7 + 7 unequal charges on the sphere S² with the Yukawa repulsion exp(−2r)/r

14 classical particles lie on the unit sphere in ℝ³: 7 of kind A with charge q = 1 and 7 of kind B with charge q = 6. A pair at chord distance r has the energy qq′ times exp(−2r)/r. Enclose the lowest total energy E₀.

Bounds are rounded outwards (lower ones down, upper ones up). Unless stated otherwise, gaps come from the printed bounds, and shares of the gap are rounded so that they add up.

Write exp(−2r)/r as f(t), with t = x·y = 1 − r²/2. The zonal polynomials of S² are P₁ = t, P₂ = (3t² − 1)/2, P₃ = (5t³ − 3t)/2, P₄ = (35t⁴ − 30t² + 3)/8, … By the addition theorem, Σ_ij z_i z_j P_k(t_ij) ≥ 0 for any weights z.

First take z = q. Then any h = Σ c_k P_k ≤ f with c₁, c₂, … ≥ 0 gives E₀ ≥ [2401c₀ − 259h(1)]/2, as Σq = 49 and Σq² = 259. That is the Delsarte–Yudin problem for M = 343/37 ≈ 9.27 equal particles. If their low multipoles vanished, a particle's partners would have Σ t^j = M⟨t^j⟩ − 1, with the uniform average ⟨t^j⟩, that is −1, 2.0901, −1, 0.8541, −1, … The best h of degree m touches f at the nodes t of their Gauss or Radau rule, with weights w, and proves 129.5 Σ w f. The table uses the unrounded t and w.
m | t (w) | f(t) | lower bound
1 | −0.121 (8.27) | 0.03343 | 35.8
2 | −1 (1.95), 0.150 (6.32) | 0.009158, 0.05652 | 48.5
3 | −0.683 (3.56), 0.303 (4.71) | 0.01390, 0.07987 | 55.15
4 | −1 (0.22), −0.644 (3.44), 0.310 (4.62) | 0.009158, 0.01467, 0.08131 | 55.38

A single h touches f at the same t for all pairs, whatever their charges. Instead give pairs of the kinds a and b their own h_ab = c_ab + Σ G_k[a, b] P_k ≤ f. If the matrices G_k are positive semidefinite, each multipole term T_k = ½ Σ_ij q_i q_j G_k[a_i, a_j] P_k(t_ij) is nonnegative, and E is a constant plus Σ_pairs qq′(f − h_ab) + Σ T_k. A certificate of degree 4, checked in interval arithmetic, is
h_AA = 0.10865 + 0.2692 P₁ + 0.2676 P₂ + 0.2216 P₃ + 0.1237 P₄
h_AB = 0.10345 + 0.1909 P₁ + 0.1543 P₂ + 0.084 P₃ + 0.0263 P₄
h_BB = 0.08318 + 0.1354 P₁ + 0.089 P₂ + 0.0337 P₃ + 0.0056 P₄
The G_k pass an exact positivity test, with determinants 6.9×10⁻⁶, 7.9×10⁻⁶, 0.00041, 1.0×10⁻⁶. The constant is qq′c_ab for each pair, less ½q² Σ_k G_k[a, a] for each particle:
E₀ ≥ 21 × 0.10865 + 294 × 0.10345 + 756 × 0.08318 − 3.5 × 0.8821 − 126 × 0.2637 = 59.26648.

Semidefinite programs give the best certificates. The middle columns are the dual optimum's nearest shell with at least 0.05 partners, as t (partners), and are uncertified.
degree | A around A | A around B | B around B | lower bound | seconds
1 | 0.062 (6) | −0.043 (7) | −0.156 (6) | 36.0 | 0.08
2 | 0.412 (5.62) | 0.266 (5.02) | 0.092 (4.71) | 49.4 | 0.1
4 | 0.754 (2.98) | 0.512 (3.04) | 0.219 (3.71) | 59.29 | 0.2
5 | 0.791 (2.12) | 0.528 (3.11) | 0.212 (3.71) | 59.73 | 0.2
6 | 0.799 (1.34) | 0.546 (3.24) | 0.216 (3.51) | 60.051 | 0.3
10 | 0.802 (0.24) | 0.568 (3.54) | 0.23 (2.91) | 60.438 | 0.4
18 | 0.803 (0.24) | 0.568 (3.53) | 0.23 (2.92) | 60.439 | 0.7

The best of 800 numerical descents (point group C1) has its nearest pairs in these ranges (up to four in a row).
pairs | t (partners) | energy of all such pairs
A around A | 0.83 to 0.69 (1.43), 0.31 to 0.27 (0.57), 0.1 to 0.09 (0.57), 0.01 (0.29) | 2.665
A around B | 0.62 to 0.51 (2.71), 0.41 (0.14), 0.24 (0.14), 0.12 to −0.02 (0.71) | 24.235
B around B | 0.31 to 0.22 (2.86), 0.08 (0.29), −0.18 (0.29), −0.26 (0.29) | 33.899
So 60.439 ≤ E₀ ≤ 60.799. Relative to the upper bound, the gap is 8.9% with a single h of degree 4, and with matrices 41% at degree 1, 19% at 2, 2.5% at 4, 1.8% at 5, 1.2% at 6, 0.59% at 10 and 0.59% at 18.

From unrounded values, the last gap comes from f − h on AB pairs (23%), f − h on BB pairs (20%), T₅ (7%), T₇ (7%) and other terms, each no larger (43% in all). In the degree-18 certificate, the top eigenvectors of G₁, G₂, …, times the charges, weight a B 3.93, 3.12, 2.13, 1.08, 0.06, −0.85, −1.6, −1.89 times as much as an A, against the charge ratio 6.